Temple and Schur bounds for Fe₃ as a sulfide-bridged triangle

Sites 1, 3 are Fe³⁺ (s = 5/2); site 2 is Fe²⁺ (s = 2). H = Σ J Sᵢ·Sⱼ over 3 bonds (model values, cm⁻¹):
J = 270 on 1–3
J = 150 on 1–2
J = 120 on 2–3
Bound E(S), the lowest energy of total spin S, and find the ground state's spin.

Bounds are rounded outwards (lower ones down, upper ones up), and the terms of Schur's sum are rounded up. Errors and differences come from the printed numbers.

With S(…) summing spins, H is H₀ = 270 S₁·S₃ + 120 S(1,3)·S₂ plus V = 30 S₁·S₂. If S(1,3) has spin a, H₀ has Kambe's levels ε = 75 a(a+1) + 60 S(S+1) − 2722.5. Also 30 S₁·S₂ ≥ −30×2×(5/2 + 1) = −210.

By Weyl, a sector's nth level is at least its nth ε − 210; ρ is this bound for n = 2. Its first Kambe state has ⟨H⟩ = η ≥ E, where each bond of V adds J × projection factors × the dot product of the groups it joins. V's squared elements w to other states follow from 6j symbols, and only nonzero ones are listed. Temple gives E ≥ η − Σw/(ρ − η) if η < ρ. The Schur complement gives E ≥ L if L < ρ and Σ w/(ε − 210 − L) ≤ η − L.

S = 1, 3 multiplets: a = 1 at ε = −2452.5, 2 at −2152.5, 3 at −1702.5.
  η = −2452.5 + 30×(1/2)×(−3) = −2497.5, and ρ = −2362.5.
  To a = 2 at −2152.5: w = 30²×24/5 = 4320
  Temple: E ≥ −2497.5 − 4320/135 ≥ −2529.5.
  Schur: L = −2524.3 works, as 4320/161.8 ≤ 26.7 ≤ 26.8.

S = 0, 1 multiplet: a = 2 at ε = −2272.5.
  η = −2272.5 + 30×(1/2)×(−6) = −2362.5, which is E.

S = 2, 5 multiplets: a = 0 at ε = −2362.5, 1 at −2212.5, 2 at −1912.5, 3 at −1462.5, …
  η = −2362.5 + 0 = −2362.5, and ρ = −2422.5.
  To a = 1 at −2212.5: w = 30²×35/2 = 15750
  Temple fails, as η ≥ ρ.
  Schur: L = −2521.6 works, as 15750/99.1 ≤ 158.94 ≤ 159.1.

Diagonalization certifies −2512.830 ≤ E(1) ≤ −2512.829. Errors from that upper end, relative to η − E ≈ −2497.5 + 2512.829 = 15.329, with Schur and Ritz keeping the lowest Kambe states exactly:
  Weyl: ≥ −2662.5 (976%)
  Temple: ≥ −2529.5 (109%)
  1 state: ≥ −2524.3 (75%), ≤ −2497.5 (100%)
  2 states: ≥ −2512.857 (0.18%), ≤ −2512.64 (1.2%)
Second-order perturbation theory, −2497.5 − 4320/300 ≈ −2511.90, is too high by 6.1% of η − E.

For other spins Weyl gives E(3) ≥ −2062.5 from a = 1, E(4) ≥ −1282.5 from a = 2, E(5) ≥ −232.5 from a = 3, and no less for the rest. That leaves S = 1 and 2 open. With every sector diagonalized, E(1) ≤ −2512.829 and any other spin has E ≥ −2443.36, so 1 is lowest, by at least 69.469 cm⁻¹.